A lower bound worked in full for ClPS, (4e, 4o)

The model geometry is Cs, with these bond lengths in Å: P–S 1.91; P–Cl 2.09. Angle: Cl–P–S 110°. H is the Coulomb Hamiltonian of 4 electrons in the 4 natural orbitals of a ¹A′ CASSCF/cc-pVDZ solution, with 22 inner orbitals (18 a′, 4 a″) kept full.

Orbitals (Cs labels; main atomic weights):
1 (a′): σ(P–Cl); Cl 3p 70%, P 3p 25%
2 (a″): π(P–S); S 3p 60%, P 3p 37%
3 (a″): π*(P–S); P 3p 56%, S 3p 39%
4 (a′): σ*(P–Cl); P 3p 43%, Cl 3p 26%, non-valence 17%

With E_pq = Σ_σ a†_pσ a_qσ, and leaving out the constant energy of the nuclei and inner orbitals, H = Σ h_pq E_pq + ½ Σ (pq|rs)(E_pq E_rs − δ_qr E_ps). The integrals below, rounded to whole millihartrees (mEh), define this finite model, whose lower bounds say nothing about the continuum. Those not related to them by permutation symmetry are zero.
h₁₁ = −1514, h₂₂ = −1255, h₃₃ = −1078, h₄₄ = −1023, h₁₄ = 64, h₂₃ = −63
(11|11) = 481, (22|22) = 378, (33|33) = 364, (44|44) = 462, (11|22) = 226, (11|33) = 249, (11|44) = 449, (22|33) = 357, (22|44) = 260, (33|44) = 287
(12|12) = 3, (13|13) = 6, (14|14) = 115, (23|23) = 104, (24|24) = 6, (34|34) = 10
(11|14) = 32, (11|23) = 53, (12|13) = 4, (12|24) = −4, (12|34) = −5, (13|24) = −4, (13|34) = −6, (14|22) = −52, (14|23) = −21, (14|33) = −58, (14|44) = −12, (22|23) = −32, (23|33) = −3, (23|44) = 61, (24|34) = 6

Enclose its lowest singlet energy E by a trial state and a certificate short enough to check.

Energy bounds are rounded outwards (lower ones down, upper ones up), and floors on eigenvalues and the certificate's constant are rounded down. Gaps come from the printed energies.

The determinant Φ with occupations |2200⟩ has E₀ = 2h₁₁ + 2h₂₂ + (11|11) + (22|22) + 4(11|22) − 2(12|12) = −3781. These orthogonal functions have its spin:
E₃₂²Φ/2, with coupling to Φ (23|23) = 104, lies −2h₂₂ + 2h₃₃ − (22|22) + (33|33) − 4(11|22) + 4(11|33) + 2(12|12) − 2(13|13) = 426 above it
E₄₁²Φ/2, with coupling to Φ (14|14) = 115, lies −2h₁₁ + 2h₄₄ − (11|11) + (44|44) − 4(11|22) + 4(22|44) + 2(12|12) − 2(24|24) = 1093 above it
E₃₁²E₄₂²Φ/4, with coupling to Φ 0
E₃₂E₄₁Φ, with squared norm 4 and coupling to Φ −2(13|24) + 4(14|23) = −76
On Φ and these, H − E₀ has the lower triangle [0; 104, 426; 115, 0, 1093; 0, 115, 104, 1533; −76, −74, −74, −76, 3782]. The coefficients 1, −0.23, −0.1, 0.02, 0.01 give E ≤ −3781 − 38.9192/1.0637 ≤ −3817.58. Full CI, which is numerically exact, gives E ≤ −3817.896, so the correlation energy E₀ − E is 36.896 mEh.

On 4 electrons, H is a sum over pairs of K = (h + h′)/3 + v, where h and h′ act on the pair's two electrons and v is their repulsion. A singlet has on average 3 singlet and 3 triplet pairs. Each costs at least K's lowest eigenvalue for its spin (the D condition). The normalized pair 11 has 2×(−1514)/3 + 481 = −528.3, and 12 has (−1514 − 1255)/3 + 226 ± 3. Here are K's blocks, as rounded lower triangles, each with a floor on its eigenvalues that was proved by exact elimination.
Singlet 11, 14, 22, 23, 33, 44: [−528.3; 75.4, −281.7; 3.0, −5.7, −458.7; 5.7, −9.0, −75.0, −316.7; 6.0, −8.5, 104.0, −33.9, −354.7; 115.0, 13.2, 6.0, 8.5, 10.0, −220.0] ≥ −582.1
Singlet 12, 13, 24, 34: [−694.0; 36.0, −609.0; −34.7, −26.0, −493.3; −25.0, −42.7, 46.0, −403.3] ≥ −710.1
Triplet 12, 13, 24, 34: [−700.0; 28.0, −621.0; 26.7, 16.0, −505.3; 17.0, 30.7, 34.0, −423.3] ≥ −711.1
Triplet 14, 23: [−511.7; −1.0, −524.7] ≥ −524.8
So E ≥ −3×710.1 − 3×711.1 = −4263.6, a gap of 1208% of the correlation energy.

Holes give the Q condition. The full shell has the Fock elements F₁₁ = −1514 + 481 + 2×226 − 3 + 2×249 − 6 + 2×449 − 115 = 691, F₂₂ = −1255 + 378 + 2×226 − 3 + 2×357 − 104 + 2×260 − 6 = 696, F₃₃ = −1078 + 364 + 2×249 − 6 + 2×357 − 104 + 2×287 − 10 = 952, F₄₄ = −1023 + 462 + 2×449 − 115 + 2×260 − 6 + 2×287 − 10 = 1300, F₁₄ = −126 and F₂₃ = 120, and the energy tr(h + F) = −1231. Its 4 holes have −F for h and the same repulsion, and form 3 singlet and 3 triplet pairs.
Singlet 11, 14, 22, 23, 33, 44: [20.3; 104.7, −99.7; 3.0, −5.7, −86.0; 5.7, −9.0, −101.8, −88.3; 6.0, −8.5, 104.0, −60.8, −270.7; 115.0, 42.4, 6.0, 8.5, 10.0, −404.7] ≥ −435.5
Singlet 12, 13, 24, 34: [−233.3; 17.0, −292.7; −14.0, −26.0, −399.3; −25.0, −22.0, 27.0, −453.7] ≥ −466.9
Triplet 12, 13, 24, 34: [−239.3; 9.0, −304.7; 6.0, 16.0, −411.3; 17.0, 10.0, 15.0, −473.7] ≥ −478.3
Triplet 14, 23: [−329.7; −1.0, −296.3] ≥ −329.8
So E ≥ −1231 − 3×466.9 − 3×478.3 = −4066.6, a gap of 674%.

Subtracting squares first does better. Let γ_pq = ⟨E_pq⟩ and Γ_pq,rs = Σ_στ ⟨a†_pσ a†_qτ a_sτ a_rσ⟩ = Γ_qp,sr = Γ_rs,pq in a real state, so that ⟨H⟩ = Σ h_pq γ_pq + ½ Σ (pr|qs) Γ_pq,rs. ‖B‖² is ⟨B†B⟩ summed over any spin components, P†_pq = a†_p↑a†_q↓ + a†_q↑a†_p↓ (one term if p = q), and σ_pq = a†_p σ a_q with Pauli's matrices.
s₁ = ‖P†₂₂ − 0.3P†₂₃ + 0.23P†₃₃‖² = 1.2329 − 1.09γ₂₂ − 0.1429γ₃₃ + 0.738γ₂₃ + 0.5Γ₂₂,₂₂ + 0.09Γ₂₃,₂₃ + 0.09Γ₂₃,₃₂ + 0.02645Γ₃₃,₃₃ − 0.6Γ₂₂,₂₃ + 0.23Γ₂₂,₃₃ − 0.138Γ₂₃,₃₃
s₂ = ‖P†₁₁ + 0.59P†₁₄ + 0.1P†₄₄‖² = 1.7062 − 1.3481γ₁₁ − 0.3581γ₄₄ − 1.298γ₁₄ + 0.5Γ₁₁,₁₁ + 0.3481Γ₁₄,₁₄ + 0.3481Γ₁₄,₄₁ + 0.005Γ₄₄,₄₄ + 1.18Γ₁₁,₁₄ + 0.1Γ₁₁,₄₄ + 0.118Γ₁₄,₄₄
s₃ = ‖E₁₄ + 0.11E₄₁ − 0.08E₂₃ − 0.07E₃₂‖² = 0.0121γ₁₁ + 0.0049γ₂₂ + 0.0064γ₃₃ + γ₄₄ + 1.0121Γ₁₄,₄₁ + 0.0113Γ₂₃,₃₂ + 0.22Γ₁₁,₄₄ − 0.1576Γ₁₂,₄₃ − 0.1754Γ₁₃,₄₂ + 0.0112Γ₂₂,₃₃
s₄ = ‖σ₁₄ − 0.11σ₄₁ + 0.03σ₃₂‖² = 0.0363γ₁₁ + 0.0027γ₂₂ + 3γ₄₄ − 2.0242Γ₁₄,₁₄ − 1.0121Γ₁₄,₄₁ − 0.0018Γ₂₃,₂₃ − 0.0009Γ₂₃,₃₂ + 0.66Γ₁₁,₄₄ − 0.12Γ₁₂,₃₄ − 0.06Γ₁₂,₄₃ + 0.0132Γ₁₃,₂₄ + 0.0066Γ₁₃,₄₂
s₅ = ‖P†₁₄ − 0.58P†₁₁ − 0.08P†₄₄‖² = 2.3428 − 1.3364γ₁₁ − 1.0064γ₄₄ + 1.32γ₁₄ + 0.1682Γ₁₁,₁₁ + Γ₁₄,₁₄ + Γ₁₄,₄₁ + 0.0032Γ₄₄,₄₄ − 1.16Γ₁₁,₁₄ + 0.0464Γ₁₁,₄₄ − 0.16Γ₁₄,₄₄
s₆ = ‖E₂₄ − 0.37E₁₂ − 0.27E₂₁‖² = 0.0729γ₁₁ + 0.1369γ₂₂ + γ₄₄ − 0.54γ₁₄ + 0.2098Γ₁₂,₂₁ + Γ₂₄,₄₂ + 0.1998Γ₁₁,₂₂ − 0.54Γ₁₂,₂₄ − 0.74Γ₁₄,₂₂
s₇ = ‖E₁₃ + 0.5E₁₂‖² = 0.25γ₂₂ + γ₃₃ + γ₂₃ + 0.25Γ₁₂,₂₁ + Γ₁₃,₃₁ + Γ₁₂,₃₁
s₈ = ‖E₁₂ − 0.43E₂₁ + 0.25E₂₄‖² = 0.1849γ₁₁ + γ₂₂ + 0.0625γ₄₄ − 0.215γ₁₄ + 1.1849Γ₁₂,₂₁ + 0.0625Γ₂₄,₄₂ − 0.86Γ₁₁,₂₂ − 0.215Γ₁₂,₂₄ + 0.5Γ₁₄,₂₂

In ⟨H⟩ − 245.9s₁ − 150.1s₂ − 227s₃ − 55.3s₄ − 15s₅ − 12s₆ − 7.3s₇ − 2s₈, these coefficients change:
constant: −1.2329×245.9 − 1.7062×150.1 − 2.3428×15 ≥ −594.42
γ₁₁: −1514 + 1.3481×150.1 − 0.0121×227 − 0.0363×55.3 + 1.3364×15 − 0.0729×12 − 0.1849×2 ≈ −1297.6
γ₂₂: −1255 + 1.09×245.9 − 0.0049×227 − 0.0027×55.3 − 0.1369×12 − 0.25×7.3 − 2 ≈ −993.7
γ₃₃: −1078 + 0.1429×245.9 − 0.0064×227 − 7.3 ≈ −1051.61
γ₄₄: −1023 + 0.3581×150.1 − 227 − 3×55.3 + 1.0064×15 − 12 − 0.0625×2 ≈ −1359.18
γ₁₄: 128 + 1.298×150.1 − 1.32×15 + 0.54×12 + 0.215×2 ≈ 309.94
γ₂₃: −126 − 0.738×245.9 − 7.3 ≈ −314.77
Γ₁₁,₁₁: 240.5 − 0.5×150.1 − 0.1682×15 ≈ 162.93
Γ₁₂,₂₁: 3 − 0.2098×12 − 0.25×7.3 − 1.1849×2 ≈ −3.71
Γ₁₃,₃₁: 6 − 7.3 = −1.3
Γ₁₄,₁₄: 449 − 0.3481×150.1 + 2.0242×55.3 − 15 ≈ 493.69
Γ₁₄,₄₁: 115 − 0.3481×150.1 − 1.0121×227 + 1.0121×55.3 − 15 ≈ −126.03
Γ₂₂,₂₂: 189 − 0.5×245.9 = 66.05
Γ₂₃,₂₃: 357 − 0.09×245.9 + 0.0018×55.3 ≈ 334.97
Γ₂₃,₃₂: 104 − 0.09×245.9 − 0.0113×227 + 0.0009×55.3 ≈ 79.35
Γ₂₄,₄₂: 6 − 12 − 0.0625×2 ≈ −6.13
Γ₃₃,₃₃: 182 − 0.02645×245.9 ≈ 175.5
Γ₄₄,₄₄: 231 − 0.005×150.1 − 0.0032×15 ≈ 230.2
Γ₁₁,₁₄: 64 − 1.18×150.1 + 1.16×15 ≈ −95.72
Γ₁₁,₂₂: 3 − 0.1998×12 + 0.86×2 ≈ 2.32
Γ₁₁,₄₄: 115 − 0.1×150.1 − 0.22×227 − 0.66×55.3 − 0.0464×15 ≈ 12.86
Γ₁₂,₂₄: −8 + 0.54×12 + 0.215×2 = −1.09
Γ₁₂,₃₁: 8 − 7.3 = 0.7
Γ₁₂,₃₄: −8 + 0.12×55.3 ≈ −1.36
Γ₁₂,₄₃: −42 + 0.1576×227 + 0.06×55.3 ≈ −2.91
Γ₁₃,₂₄: −10 − 0.0132×55.3 ≈ −10.73
Γ₁₃,₄₂: −42 + 0.1754×227 − 0.0066×55.3 ≈ −2.55
Γ₁₄,₂₂: −8 + 0.74×12 − 0.5×2 = −0.12
Γ₁₄,₄₄: −24 − 0.118×150.1 + 0.16×15 ≈ −39.31
Γ₂₂,₂₃: −64 + 0.6×245.9 = 83.54
Γ₂₂,₃₃: 104 − 0.23×245.9 − 0.0112×227 ≈ 44.9
Γ₂₃,₃₃: −6 + 0.138×245.9 ≈ 27.93
Sharing each, unrounded, among its equal moments gives new integrals, and a new K.
Singlet 11, 14, 22, 23, 33, 44: [−539.21; 5.37, −517.93; 2.32, −0.08, −530.37; 5.66, −9.00, −15.12, −267.45; 6.00, −8.49, 44.90, −54.44, −350.08; 12.86, 45.26, 6.00, 8.49, 10.00, −445.72] ≥ −541.63
Singlet 12, 13, 24, 34: [−541.48; 0.89, −535.37; −0.89, −6.64, −530.42; −2.14, −12.34, 14.54, −506.60] ≥ −541.63
Triplet 12, 13, 24, 34: [−534.05; 0.19, −532.77; −0.20, −4.09, −518.17; 0.77, 0.34, 2.54, −526.60] ≥ −534.16
Triplet 14, 23: [−265.88; −1.00, −426.16] ≥ −426.17
So E ≥ −594.42 − 3×541.63 − 3×534.16 = −3821.79, a gap of 11%, and with the short trial state −3821.79 ≤ E ≤ −3817.58.

What each square buys, with the weights optimized afresh each time:
square | E ≥ with those up to it | E ≥ with all but it
s₁ | −4009.1 | −3957.1
s₂ | −3882.5 | −4000.8
s₃ | −3856.1 | −3844.0
s₄ | −3842.6 | −3840.4
s₅ | −3830.6 | −3831.4
s₆ | −3826.5 | −3828.1
s₇ | −3823.6 | −3825.5
s₈ | −3820.9 | −3823.6

A semidefinite program over all squares of aa, a†a† and a†a (DQG) certifies −3818.550 (a gap of 1.8%, in 0.03 s). Adding T1 and T2′, the sums of two squares of cubic operators whose three-electron terms cancel, gives −3817.902 (a gap of 0.016%, in 0.07 s).